Ising model on the bcc lattice, with J₁, J₂, J₃, J₅, J₆ and h

The infinite bcc lattice consists of the integer points (x, y, z) with all three coordinates even or all odd, with metric R² = x² + y² + z². Each site has a spin σ = ±1, and H = Σ J σᵢσⱼ − Σ h σᵢ, counting each pair once, with couplings labelled by symmetry class.

class | R² | example | pairs per site
1 | 3 | (0,0,0) to (1,1,1) | 4
2 | 4 | (0,0,0) to (2,0,0) | 3
3 | 8 | (0,0,0) to (2,2,0) | 6
5 | 12 | (0,0,0) to (2,2,2) | 4
6 | 16 | (0,0,0) to (4,0,0) | 3

Bound the ground-state energy per site, E₀, for (J₁, J₂, J₃, J₅, J₆, h) = (−4, −2, 1, 2, −1, 3), (3, 1, 1, 1, 1, 52), (3, 2, 1, −1, −1, 13), (3, 2, −1, −1, 1, 22) and (8, 2, 7, 5, −1, 125).

With spatial averages M = ⟨σ⟩ and C = ⟨σᵢσⱼ⟩, the energy per site is E = 4J₁C₁ + 3J₂C₂ + 6J₃C₃ + 4J₅C₅ + 3J₆C₆ − hM. An inequality that holds in every state of a small cluster can be averaged over all the cluster's symmetry images. That makes it a linear constraint on these moments in any configuration, periodic or not. Below, a, b, c, … are the values on a cluster's sites, in order, and brackets give the classes of their pairs. Each step adds a constraint that the last optimum violates, and minimizes E again. The steps were picked from a wider search, with the final certificate known.

For (−4, −2, 1, 2, −1, 3), E = −3M − 16C₁ − 6C₂ + 6C₃ + 8C₅ − 3C₆. Term by term, E ≥ −42 at the moments (M, C₁, C₂, C₃, C₅, C₆) = (1, 1, 1, −1, −1, 1).
On the pair a (0,0,0), b (2,2,2) [in class 5], L₁ = ⟨(1−a)(1−b)⟩ = 1 − 2M + C₅ ≥ 0. It was −2 at the last optimum; now linear programming gives E ≥ −39 at (0, 1, 1, −1, −1, 1).
On the straight row a (0,0,0), b (1,1,1), c (2,2,2) [ab, bc in class 1; ac in 5], ⟨(a−b+c)²⟩ = 3 − 4C₁ + 2C₅ ≥ 1, as the sum is odd, so L₂ = 1 − 2C₁ + C₅ ≥ 0. It was −2; now E ≥ −26 at (1, 1, 1, −1, 1, 1).
On (0,0,0), (2,2,0) [in class 3], L₃ = ⟨(1−a)(1−b)⟩ = 1 − 2M + C₃ ≥ 0. It was −2; now E ≥ −23 at (0, 1, 1, −1, 1, 1).
On (0,0,0), (2,0,0), (0,2,0) [ab, ac in 2; bc in 3], (b+c−a)² ≥ 1 gives L₄ = 1 − 2C₂ + C₃ ≥ 0. It was −2; now E ≥ −17 at (0, 1, 0, −1, 1, 1).
On (2,0,0), (0,2,0), (0,0,2) [all pairs in class 3], (a+b+c)² ≥ 1 gives L₅ = 1 + 3C₃ ≥ 0. It was −2; now E ≥ −16 at (1/3, 1, 1/3, −1/3, 1, 1).
On the tetrahedron a (0,0,0), b (2,0,0), c (0,2,0), d (0,0,2) [ab, ac, ad in 2; bc, bd, cd in 3], ⟨(b+c+d−a−1)²⟩ = 5 − 4M − 6C₂ + 6C₃ ≥ 1, so L₆ = 2 − 2M − 3C₂ + 3C₃ ≥ 0. It was −2/3; now E ≥ −15 at (0, 1, 1/3, −1/3, 1, 1).
The certificate is E + 15 = 8L₂ + (3/4)L₄ + (1/4)L₅ + (3/2)L₆ + 3(1 − C₆), in which no term is negative. From above, a search of periodic cells suggests σ = −1 only where z ≡ 0, 1 mod 4 (4-site cell, B11 order). Per cell 8 of 16, 4 of 12, 16 of 24, 16 of 16 and 0 of 12 pairs are antiparallel, and the moments are (0, 0, 1/3, −1/3, −1, 1), so E₀ = −15.
Relative to the ordering energy (a uniformly random configuration’s energy minus this one’s), 15, the gap went 180%, 160%, 73%, 53%, 13%, 6.7%, 0, and dropping one constraint reopens it to 107% (L₂), 6.7% (L₄), 3.3% (L₅) or 6.7% (L₆). The simpler choice of σ = +1 everywhere has moments (1, 1, 1, 1, 1, 1), so the certificate's nonzero term is L₅ = 4, and it lies (1/4)·4 = 1 above the lower bound.

For (3, 1, 1, 1, 1, 52), E = −52M + 12C₁ + 3C₂ + 6C₃ + 4C₅ + 3C₆. With L₁ to L₆, E ≥ −60 at (1, −1, −1, 1, 1, −1).
On (0,0,0), (1,1,1) [in class 1], L₇ = ⟨(1−a)(1−b)⟩ = 1 − 2M + C₁ ≥ 0. It was −2; now E ≥ −36 at (1, 1, −1, 1, 1, −1).
On (0,0,0), (4,0,0) [in class 6], L₈ = ⟨(1−a)(1−b)⟩ = 1 − 2M + C₆ ≥ 0. It was −2; now E ≥ −30 at (1, 1, −1, 1, 1, 1).
On (0,0,0), (2,0,0) [in class 2], L₉ = ⟨(1−a)(1−b)⟩ = 1 − 2M + C₂ ≥ 0. It was −2; now E ≥ −80/3 at (1/3, −1/3, −1/3, −1/3, −1/3, −1/3).
On the regular tetrahedron a (0,0,0), b (2,2,0), c (2,0,2), d (0,2,2) [all pairs in class 3], ⟨(a+b+c+d−1)²⟩ = 5 − 8M + 12C₃ ≥ 1, so L₁₀ = 1 − 2M + 3C₃ ≥ 0. It was −2/3; now E ≥ −26 at (1/2, 0, 0, 0, 0, 0).
On a (1,1,−1), b (0,0,0), c (2,0,0), d (0,2,0), e (1,1,1) [ab, ac, ad, be, ce, de in 1; ae, bc, bd in 2; cd in 3], ⟨(a+b+c+d+e−2)²⟩ = 9 − 20M + 12C₁ + 6C₂ + 2C₃ ≥ 1, so L₁₁ = 4 − 10M + 6C₁ + 3C₂ + C₃ ≥ 0. It was −1; now E ≥ −128/5 at (3/5, 1/5, 1/5, 1/5, 1/5, 1/5).
On a (0,0,0), b (2,0,0), c (0,2,0), d (2,2,0), e (1,1,1), f (0,0,2), g (2,0,2), k (0,2,2), l (2,2,2) [ae, be, ce, de, ef, eg, ek, el in 1; ab, ac, af, bd, bg, cd, ck, dl, fg, fk, gl, kl in 2; ad, ag, ak, bc, bf, bl, cf, cl, dg, dk, fl, gk in 3; al, bk, cg, df in 5], ⟨(a+b+c+d+e+f+g+k+l−6)²⟩ = 45 − 108M + 16C₁ + 24C₂ + 24C₃ + 8C₅ ≥ 1, so L₁₂ = 11 − 27M + 4C₁ + 6C₂ + 6C₃ + 2C₅ ≥ 0. It was −8/5; now E ≥ −224/9 at (7/9, 5/9, 5/9, 5/9, 5/9, 5/9).
The certificate is E + 224/9 = (28/9)L₁ + (10/3)L₃ + (92/9)L₇ + 3L₈ + (1/3)L₉ + (4/9)L₁₂. Take σ = −1 only where 4x − y + 2z ≡ 0 mod 9 (9-site cell). Per cell 8 of 36, 6 of 27, 12 of 54, 8 of 36 and 6 of 27 pairs are antiparallel, which matches the optimum, so E₀ = −224/9.
Relative to the ordering energy, 224/9, the gap went 141%, 45%, 21%, 7.1%, 4.5%, 2.9%, 0, and dropping one constraint reopens it to 9.0% (L₁), 1.4% (L₃), 26% (L₇), 21% (L₈), 0.45% (L₉) or 2.9% (L₁₂). For general couplings the multipliers are (20J₅ + 2h − 16J₁ − 12J₂ − 24J₃ − 12J₆)/9 on L₁, (2h − 16J₁ − 12J₂ − 6J₃ − 16J₅ − 12J₆)/3 on L₃, (4J₁ − 24J₂ − 48J₃ − 32J₅ − 24J₆ + 4h)/9 on L₇, 3J₆ on L₈, (2h − 16J₁ − 3J₂ − 24J₃ − 16J₅ − 12J₆)/3 on L₉ and (8J₁ + 6J₂ + 12J₃ + 8J₅ + 6J₆ − h)/9 on L₁₂. Varying h alone, the proof holds for 103/2 ≤ h ≤ 56. Above 56 the structure is beaten by σ = +1 everywhere, with moments (1, 1, 1, 1, 1, 1).

For (3, 2, 1, −1, −1, 13), E = −13M + 12C₁ + 6C₂ + 6C₃ − 4C₅ − 3C₆. With L₁ to L₁₂, E ≥ −301/15 at (−8/15, −1, −1, −1/3, 1, 1).
On the sites of L₄, (a+b+c)² ≥ 1 gives L₁₃ = 1 + 2C₂ + C₃ ≥ 0. It was −4/3; now E ≥ −56/3 at (−1/3, −1, −1/3, −1/3, 1, 1).
On (0,0,0), (2,2,0), (1,1,1) [ac, bc in 1; ab in 3], (a+b+c)² ≥ 1 gives L₁₄ = 1 + 2C₁ + C₃ ≥ 0. It was −4/3; now E ≥ −585/37 at (2/37, −13/37, −13/37, −11/37, 1, 1).
On a (0,0,0), b (2,0,0), c (0,2,0), d (1,−1,1), e (−1,1,1), f (1,1,1), g (0,0,2), k (2,2,2) [ad, ae, af, bd, bf, ce, cf, dg, eg, fg, fk in 1; ab, ac, ag, df, ef in 2; bc, bg, bk, cg, ck, de, gk in 3; be, cd, dk, ek in a further class 4, with R² = 11; ak in 5], ⟨(2a+b+c+d+e+f+g−k−2)²⟩ = 15 − 28M + 24C₁ + 16C₂ + 2C₃ − 4C₅ ≥ 1, so L₁₅ = 7 − 14M + 12C₁ + 8C₂ + C₃ − 2C₅ ≥ 0. It was −114/37; now E ≥ −27/2 at (5/26, −31/78, 1/3, −8/39, 1, 1).
On (0,0,0), (2,2,0), (0,0,2) [ac in 2; ab in 3; bc in 5], (a+b−c)² ≥ 1 gives L₁₆ = 1 − C₂ + C₃ − C₅ ≥ 0. It was −7/13; now E ≥ −92/7 at (−1/7, −1/3, −1/3, −1/3, 1, 1).
On a (1,1,−1), b (0,0,0), c (2,0,0), d (0,2,0), e (1,−1,1), f (−1,1,1), g (1,1,1), k (0,0,2), l (2,2,2) [ab, ac, ad, be, bf, bg, ce, cg, df, dg, ek, fk, gk, gl in 1; ag, bc, bd, bk, eg, fg in 2; ae, af, cd, ck, cl, dk, dl, ef, kl in 3; ak, al, cf, de, el, fl in 4; bl in 5], ⟨(a+2b+c+d+e+f+g+k−l−1)²⟩ = 13 − 16M + 32C₁ + 18C₂ + 6C₃ − 4C₅ ≥ 1, so L₁₇ = 6 − 8M + 16C₁ + 9C₂ + 3C₃ − 2C₅ ≥ 0. It was −88/21; now E ≥ −49/4 at (1/4, 0, −1/6, −1/6, 1, 1).
The certificate is E + 49/4 = L₁₀ + (5/8)L₁₅ + (49/32)L₁₆ + (9/32)L₁₇ + (21/32)(1 − C₅) + 3(1 − C₆). Take σ = −1 only at (0,0,0), (1,1,1), (3,1,1), with periods (2,2,2), (2,−2,2), (−2,2,2) (8-site cell). Per cell 16 of 32, 14 of 24, 28 of 48, 0 of 32 and 0 of 24 pairs are antiparallel, which matches the optimum, so E₀ = −49/4.
Relative to the ordering energy, 49/4, the gap went 64%, 52%, 29%, 10%, 7.3%, 0, and dropping one constraint reopens it to 4.1% (L₁₀), 4.6% (L₁₅), 5.7% (L₁₆) or 7.3% (L₁₇). As C₃ = −1/6 + (1/3)L₁₀ − (1/12)L₁₅ − (5/48)L₁₆ + (1/16)L₁₇ + (7/48)(1 − C₅), any configuration within ε of E₀ has −1/6 − (2/15)ε ≤ C₃ ≤ −1/6 + (1/3)ε.

For (3, 2, −1, −1, 1, 22), E = −22M + 12C₁ + 6C₂ − 6C₃ − 4C₅ + 3C₆. With L₁ to L₁₇, E ≥ −347/17 at (3/17, −11/17, 9/17, 1, 1, −11/17).
On (−2,0,0), (2,0,0), (0,2,0) [ac, bc in 3; ab in 6], (a+b−c)² ≥ 1 gives L₁₈ = 1 − 2C₃ + C₆ ≥ 0. It was −28/17; now E ≥ −227/13 at (7/13, 1/13, 1/13, 1, 1, 1).
On a (−2,0,0), b (0,0,0), c (2,0,0), d (0,2,0), e (0,2,2) [ab, bc, bd, de in 2; ad, be, cd in 3; ae, ce in 5; ac in 6], ⟨(a+b+c−d−e)²⟩ = 5 + 4C₂ − 6C₃ − 4C₅ + 2C₆ ≥ 1, so L₁₉ = 2 + 2C₂ − 3C₃ − 2C₅ + C₆ ≥ 0. It was −24/13; now E ≥ −15 at (1/3, −1/3, 1/3, 1/3, 2/3, −1/3).
On a (−2,0,0), b (0,0,0), c (2,0,0), d (0,2,0), e (−1,1,1), f (1,1,1), g (0,0,2), k (0,2,2), add these lines, whose means follow the arrows:
  −2(b + d + g + k) − 3(e + f) → −14M
  be + bf + de + df + eg + ek + fg + fk → 8C₁
  ab + bc + dk + ef + gk → 5C₂
  dg − (ad + ag + cd + cg) → −3C₃
  −(ak + ck) → −2C₅
  2ac → 2C₆
Over 2⁸ states the least sum is −8, so L₂₀ = 8 − 14M + 8C₁ + 5C₂ − 3C₃ − 2C₅ + 2C₆ ≥ 0. It was −2/3; now E ≥ −2433/167 at (37/167, −93/167, 95/167, 71/167, 143/167, −25/167).
On a (−2,0,0), b (0,0,0), c (2,0,0), d (0,−2,2), e (0,2,2) [ab, bc in 2; bd, be in 3; ad, ae, cd, ce in 5; ac, de in 6], ⟨(a+b+c−d−e)²⟩ = 5 + 4C₂ − 4C₃ − 8C₅ + 4C₆ ≥ 1, so L₂₁ = 1 + C₂ − C₃ − 2C₅ + C₆ ≥ 0. It was −120/167; now E ≥ −187/13 at (3/13, −7/13, 5/13, 9/13, 7/13, 5/13).
On the tetrahedron a (0,0,0), b (2,0,0), c (1,−1,1), d (1,1,1) [ac, ad, bc, bd in 1; ab, cd in 2], ⟨(a+b+c+d−1)²⟩ = 5 − 8M + 8C₁ + 4C₂ ≥ 1, so L₂₂ = 1 − 2M + 2C₁ + C₂ ≥ 0. It was −2/13; now E ≥ −43/3 at (1/3, −1/3, 1/3, 2/3, 1/2, 1/3).
The certificate is E + 43/3 = 6L₇ + (1/3)L₁₈ + L₁₉ + (2/3)L₂₀ + (1/3)L₂₁ + (1/3)L₂₂. Take σ = −1 only where x + y + z ≡ 0, 2 mod 6 (6-site cell). Per cell 16 of 24, 6 of 18, 6 of 36, 6 of 24 and 6 of 18 pairs are antiparallel, which matches the optimum, so E₀ = −43/3.
Relative to the ordering energy, 43/3, the gap went 42%, 22%, 4.7%, 1.6%, 0.36%, 0, and dropping one constraint reopens it to 19% (L₇), 4.7% (L₁₈), 4.7% (L₁₉), 1.9% (L₂₀), 1.6% (L₂₁) or 0.36% (L₂₂). For general couplings the multipliers are 4J₁ − 6J₂ − 6J₃ − 6J₅ − 6J₆ on L₇, (8J₁ − 6J₂ − 6J₃ + 6J₅ + 12J₆ − h)/6 on L₁₈, −3J₃ − J₅ − 3J₆ on L₁₉, (6J₂ + 6J₃ + 6J₅ + 6J₆ + h − 8J₁)/6 on L₂₀, (8J₁ − 6J₂ + 12J₃ − 12J₅ + 12J₆ − h)/6 on L₂₁ and (16J₁ − 3J₂ − 3J₃ − 3J₅ − 3J₆ − 2h)/3 on L₂₂. Varying h alone, the proof holds for 18 ≤ h ≤ 45/2. Below 18 the structure is beaten by σ = −1 only where x ≡ 0 mod 2 (2-site cell, B2 order), with moments (0, −1, 1, 1, 1, 1).

For (8, 2, 7, 5, −1, 125), E = −125M + 32C₁ + 6C₂ + 42C₃ + 20C₅ − 3C₆. With L₁ to L₂₂, E ≥ −1454/23 at (53/115, −7/115, 1/3, −3/115, −9/115, 1).
On the tetrahedron a (2,0,0), b (0,2,0), c (1,1,1), d (0,0,2) [ac, bc, cd in 1; ab, ad, bd in 3], ⟨(a+b+c+d−1)²⟩ = 5 − 8M + 6C₁ + 6C₃ ≥ 1, so L₂₃ = 2 − 4M + 3C₁ + 3C₃ ≥ 0. It was −12/115; now E ≥ −562/9 at (13/27, −1/27, 29/81, 1/81, −1/27, 1).
On the centred tetrahedron a (0,0,0), b (2,2,0), c (1,1,1), d (2,0,2), e (0,2,2) [ac, bc, cd, ce in 1; ab, ad, ae, bd, be, de in 3], ⟨(a+b+c+d+e−2)²⟩ = 9 − 20M + 8C₁ + 12C₃ ≥ 1, so L₂₄ = 2 − 5M + 2C₁ + 3C₃ ≥ 0. It was −4/9; now E ≥ −3018/53 at (27/53, 1/53, 43/159, 9/53, 1/53, 1).
On the sites of L₁₂, ⟨(a+b+c+d+e+f+g+k+l−4)²⟩ = 25 − 72M + 16C₁ + 24C₂ + 24C₃ + 8C₅ ≥ 1, so L₂₅ = 3 − 9M + 2C₁ + 3C₂ + 3C₃ + C₅ ≥ 0. It was −11/53; now E ≥ −170/3 at (5/9, 1/9, 10/27, 5/27, 1/9, 1).
On a (0,0,−2), b (−1,−1,−1), c (1,1,−1), d (0,−2,0), e (−2,0,0), f (2,0,0), g (0,2,0), k (1,−1,1), l (−1,1,1), m (0,0,2), add:
  −8(a + d + e + f + g + m) − 16(b + c + k + l) → −112M
  4(ab + ac + bd + be + cf + cg + dk + el + fk + gl + km + lm) → 48C₁
  4(bc + bk + bl + ck + cl + kl) + ad + ae + af + ag + de + df + dm + eg + em + fg + fm + gm → 36C₃
  −4(am + dg + ef) → −12C₆
Over 2¹⁰ states the least sum is −56, so L₂₆ = 14 − 28M + 12C₁ + 9C₃ − 3C₆ ≥ 0. It was −14/9; now E ≥ −111/2 at (1/2, 1/4, 1/3, 0, 0, 1).
The certificate is E + 111/2 = (173/10)L₁ + (7/10)L₆ + (79/10)L₂₄ + (27/10)L₂₅ + (9/10)L₂₆ + (3/10)(1 − C₆). Take σ = −1 only at (0,0,0), (1,3,3), with periods (2,0,0), (0,4,0), (0,0,4) (8-site cell). Per cell 12 of 32, 8 of 24, 24 of 48, 16 of 32 and 0 of 24 pairs are antiparallel, which matches the optimum, so E₀ = −111/2.
Relative to the ordering energy, 111/2, the gap went 14%, 13%, 2.6%, 2.1%, 0, and dropping one constraint reopens it to 27% (L₁), 4.3% (L₂₄), 2.4% (L₂₅) or 2.1% (L₂₆). Dropping just L₆ costs nothing. The simpler choice of σ = −1 only where 2x + z ≡ 0 mod 5 (5-site cell) has moments (3/5, 1/5, 7/15, 1/5, 1/5, 7/15), so the certificate's nonzero terms are L₂₅ = 1/5 and 1 − C₆ = 8/15, and it lies (27/10)·(1/5) + (3/10)·(8/15) = 7/10 above the lower bound.

The searches whose results were kept took 2 s.